Density-matrix conditions for a C₉H₉ radical with one hexagon in the Hubbard model

The molecule is C₉H₉, with the SMILES [CH2]c1ccc(C=C)cc1. Its nine carbons, numbered in that order, have one π orbital each, and the nine bonds are 1–2–…–7, 8–9, 2–9 and 5–8. The Hamiltonian is H = −t Σ hᵢⱼ + U Σ nᵢ↑nᵢ↓, where hᵢⱼ = Σσ (c†ᵢσ cⱼσ + h.c.) hops along a bond. Here t = 1 and U = 3, so energies are in units of t.

We bound E₀, the lowest energy of this finite lattice model with nine π electrons and any spin, by minimizing ⟨H⟩ under conditions that every two-electron density matrix obeys. The dual solutions are verified in interval arithmetic.

Bounds are rounded outwards (lower ones down, upper ones up, after a tiny safety margin that can shift even round values). Gaps, gains and their percentages come from the printed numbers.

The Hückel levels are ±2.194, ±1.590, ±1, ±0.811 and 0, so nine free electrons leave an open shell, with one in the orbital at 0. The best determinant found gives E₀ ≤ −5.294 and a Lanczos vector of spin 1/2 over 15,876 determinants gives E₀ ≤ −6.192, a correlation energy of 0.898.

Averaged over spin rotations and the symmetry (3↔9, 4↔8), the one- and two-electron density matrices have 990 distinct entries, which fix ⟨H⟩ and are tied by ⟨Σnᵢ⟩ = 9 and ⟨c†c(Σnᵢ − 9)⟩ = 0. Condition D asks for ⟨A†A⟩ ≥ 0 for every combination A of products cc, which gives blocks of 45 singlet and 36 triplet pairs. Alone, it lets all 36 electron pairs take the ground state of two electrons with the one-body terms divided by 8. That energy is at least −0.4996 for a singlet and −0.4731 for a triplet, so E₀ ≥ 36×(−0.4996) = −17.9856. This puts 7.40 electrons in one orbital.

Q does the same for c†c†, and G for c†c less a constant, with 81 charge and 81 spin operators. T1 and T2 ask for ⟨A†A + AA†⟩ ≥ 0 with A made of ccc or of c†cc, in which three-electron terms cancel. Here their terms lie on at most two atoms or on one of the 11 connected triples. Symmetry splits the blocks further.

conditions | largest block | seconds | E₀ ≥ | gap/correlation energy
DQ | 31 | 1.4 | −8.023 | 204%
DG | 53 | 3.2 | −6.536 | 38%
DQG | 53 | 4.0 | −6.481 | 32%
DQG + T1 | 58 | 5.1 | −6.391 | 22%
DQG + T2 terms within a bond | 53 | 4.2 | −6.481 | 32%
DQG + T2 terms on any two atoms | 145 | 6.7 | −6.368 | 20%
DQG + T1 + T2 | 181 | 12 | −6.304 | 12%
DQG at Sᶻ = ½, without the spin average | 105 | 40 | −6.402 | 23%

The optima found violate the missing conditions by these lowest eigenvalues, for A with a unit vector of coefficients over distinct products of spin orbitals.

optimum | Q (singlet, triplet) | G (charge, spin) | T1 (spin ½, 3/2) | T2 (spin ½, 3/2)
D | −3.3, −3.3 | −9.8, −26 | −2.6, −1.9 | −14, −13
DQ | imposed | −0.43, −0.43 | −0.099, −0.053 | −0.47, −0.41
DG | −0.050, −0.015 | imposed | −0.028, −0.011 | −0.038, −0.022
DQG | imposed | imposed | −0.012, −0.011 | −0.022, −0.021
DQG + T1 | imposed | imposed | imposed | −0.020, −0.017

A most violated T2 operator at the DQG optimum has 27%, 69% and 4% of its weight on one, two and three atoms. Of the 0.177 that T1 and T2 gain together, T1 alone brings 51% and T2 within bonds 0%. Taking one block out of DQG lowers its unrounded bound by 0.259 for G's spin block, 0.125 for G's charge block, 0.042 for D's singlets and 0.042 for Q's singlets, and by under 0.001 for D's triplets or Q's triplets. Some of the uncertified optimal moments compare with the symmetry-averaged trial state's as follows.

moment | DQ | DQG | all five | trial state
⟨n₁↑n₁↓⟩ | 0.047 | 0.068 | 0.073 | 0.073
⟨n₂↑n₂↓⟩ | 0.083 | 0.141 | 0.155 | 0.160
⟨n₃↑n₃↓⟩ | 0.070 | 0.121 | 0.130 | 0.138
⟨n₄↑n₄↓⟩ | 0.075 | 0.128 | 0.135 | 0.142
⟨n₅↑n₅↓⟩ | 0.073 | 0.133 | 0.150 | 0.157
⟨h₁₂⟩ | 1.208 | 1.059 | 1.044 | 1.006
⟨h₂₃⟩ | 0.871 | 0.942 | 0.964 | 0.973
⟨h₃₄⟩ | 1.312 | 1.231 | 1.222 | 1.237
⟨h₄₅⟩ | 1.007 | 1.005 | 1.032 | 1.046
⟨h₅₆⟩ | 0.719 | 0.821 | 0.788 | 0.741
⟨S₁·S₂⟩ | −0.780 | −0.327 | −0.284 | −0.254
⟨S₂·S₃⟩ | −0.334 | −0.208 | −0.201 | −0.199
⟨S₃·S₄⟩ | −0.758 | −0.345 | −0.331 | −0.325
⟨S₄·S₅⟩ | −0.454 | −0.233 | −0.237 | −0.228
natural occupation 4 | 1.883 | 1.770 | 1.768 | 1.782
natural occupation 5 | 1.000 | 1.000 | 0.998 | 1.000
natural occupation 6 | 0.117 | 0.230 | 0.233 | 0.218

As U varies, the first three rungs give these lower bounds.

U | best determinant | trial spin | E₀ ≤ | DQ | DG | DQG | last gap/correlation energy
−4 | −21.013 | 1/2 | −22.367 | −144.001 | −23.623 | −23.538 | 86%
1 | −9.037 | 1/2 | −9.189 | −9.678 | −9.251 | −9.238 | 32%
2 | −6.963 | 1/2 | −7.528 | −8.730 | −7.724 | −7.687 | 28%
4 | −4.183 | 1/2 | −5.154 | −7.459 | −5.615 | −5.551 | 41%
8 | −2.207 | 1/2 | −2.923 | −5.949 | −3.494 | −3.440 | 72%
16 | −1.119 | 1/2 | −1.519 | −4.373 | −1.947 | −1.922 | 101%